The scattering parameter of the finite-range potential 1/r^(3/2) in four dimensions, ℓ = 0, bounded by its Born series

In the continuum in four dimensions, H = −∇² + g v(r) (ħ = 1, mass ½), with v(r) = 1/r^(3/2) for r < 1 and v = 0 beyond. At zero energy and ℓ = 0 the radial function R approaches 1 − a/r². How tightly do N Born terms confine a at g = 60 and g = −2.3, and what changes with ℓ = 1?

Bounds are rounded outwards (lower ones down, upper ones up), as is the limit on the eigenvalues x, but coefficients in formulas go to the nearest. Percentages, except shares of μ, come from the printed numbers.

Expand R = Σ(−g)ⁿfₙ from the free solution f₀ = 1. Later orders are bounded and solve −fₙ₊₁″ − 3fₙ₊₁′/r = v fₙ with fₙ₊₁′(1) = −2fₙ₊₁(1). Then a = m₀g − m₁g² + m₂g³ − …, with mₙ = fₙ₊₁(1).

v f₀ = 1/r^(3/2)
f₁ = 1 − 4√r/5
m₀ = 1/5 = 0.2
v f₁ = 1/r^(3/2) − 4/(5r)
f₂ = 3/5 − 4√r/5 + 4r/15
m₁ = 1/15 ≈ 0.06666667
v f₂ = 3/(5r^(3/2)) − 4/(5r) + 4/(15√r)
f₃ = 13/45 − 12√r/25 + 4r/15 − 16r^(3/2)/315
m₂ = 13/525 ≈ 0.02476190
v f₃ = 13/(45r^(3/2)) − 12/(25r) + 4/(15√r) − 16/315
f₄ = 197/1575 − 52√r/225 + 4r/25 − 16r^(3/2)/315 + 2r²/315
m₃ = 1/105 ≈ 0.009523810
m₄ = 263/70875, m₅ = 103/70875, m₆ = 15563/27286875

These are moments of a positive measure μ on the eigenvalues x of the Birman–Schwinger kernel K = √v (−∇²)⁻¹ √v, and a = ∫ g dμ/(1 + gx). Here Tr K = 1 and Tr K³ = 1/15 ≈ 0.066667, which exceeds each x³, so 0 < x < 1/2.4. For g > −2.4, Jensen's inequality for dμ shows that (g/5)/(1 + g/3) is below a for repulsion and above it for attraction. For x dμ it gives a ≤ g/5 − (g²/15)/(1 + 13g/35). For (1 − 2.4x)dμ, whose mean is (m₁ − 2.4m₂)/(m₀ − 2.4m₁) = 19/105, it gives a ≥ (7g/99)/(1 + 19g/105) + (64g/495)/(1 + 5g/12). With m₀m₂ − m₁² = 4/7875, m₀m₃ − m₁m₂ = 2/7875 and m₁m₃ − m₂² = 2/91875, the two-point Gauss rule sharpens the first formula to (g/5 + g²/30)/(1 + g/2 + 3g²/70). Decimals are shown rounded, while these formulas, the Born sums and the bounds use unrounded ones. The tables use such rules for N moments, fixing nodes at the ends of the range as needed (Radau, Lobatto), and gaps are relative to a as found by direct integration.

At g = 60 the series diverges, its radius being below m₀/m₁ ≈ 3.000:
N | Born sum | lower | upper | gap
1 | 12.00 | 0.461 | 12.0 | 1500%
2 | −228.0 | 0.571 | 2.77 | 286%
3 | 5121 | 0.656 | 1.694 | 135%
4 | −118300 | 0.712 | 1.277 | 73%
5 | 2767000 | 0.722 | 0.898 | 23%
6 | −6.504×10⁷ | 0.754 | 0.873 | 15%
7 | 1.532×10⁹ | 0.756 | 0.790 | 4.4%
Direct integration (uncertified) gives 0.770, so the upper bound has 90% of the slack at N = 4. The hard sphere's a ≤ 1 beats the upper bound up to N = 4.

At g = −2.3 the sector has no bound state, since 2.3 < 2.4:
N | Born sum | lower | upper | gap
1 | −0.4600 | −11.04 | −0.46 | 274%
2 | −0.8127 | −8.93 | −1.97 | 180%
3 | −1.114 | −7.42 | −2.88 | 118%
4 | −1.380 | −6.70 | −3.69 | 78%
5 | −1.619 | −5.25 | −3.825 | 37%
6 | −1.834 | −4.30 | −3.8537 | 12%
7 | −2.029 | −3.898 | −3.85581 | 1.1%
Direct integration (uncertified) gives −3.85607, so the four-term sum misses by 64% and the Gauss rule by 4.3%.

With ℓ = 1, R approaches r − a/r³, R/r = Σ(−g)ⁿfₙ, f₀ = 1 and −fₙ₊₁″ − 5fₙ₊₁′/r = v fₙ with fₙ₊₁′(1) = −4fₙ₊₁(1):
v f₀ = 1/r^(3/2)
f₁ = 1/2 − 4√r/9
m₀ = 1/18 ≈ 0.05555556
v f₁ = 1/(2r^(3/2)) − 4/(9r)
f₂ = 5/36 − 2√r/9 + 4r/45
m₁ = 1/180 ≈ 0.005555556
v f₂ = 5/(36r^(3/2)) − 2/(9r) + 4/(45√r)
f₃ = 31/1080 − 5√r/81 + 2r/45 − 16r^(3/2)/1485
m₂ = 23/35640 ≈ 0.0006453423
v f₃ = 31/(1080r^(3/2)) − 5/(81r) + 2/(45√r) − 16/1485
f₄ = 71/14256 − 31√r/2430 + r/81 − 8r^(3/2)/1485 + 4r²/4455
m₃ = 17/213840 ≈ 0.00007949869
Now Tr K = 1/2 = 0.5 and Tr K² = 1/36 ≈ 0.027778, so 0 < x < 1/5.9. For g > −5.9, (18491g/444230)/(1 + 623g/8118) + (27848g/1999035)/(1 + 10g/59) ≤ a ≤ g/18 − (g²/180)/(1 + 23g/198). At g = 60 that is 0.520 ≤ a ≤ 0.824, around the integrated 0.595, a gap of 51% instead of 135%. The Gauss rule (g/18 + g²/270)/(1 + g/6 + g²/198) gives a ≥ 0.571. Numerically, the largest x is 1/7.682 instead of 1/2.544, and its share of μ 61% instead of 77%.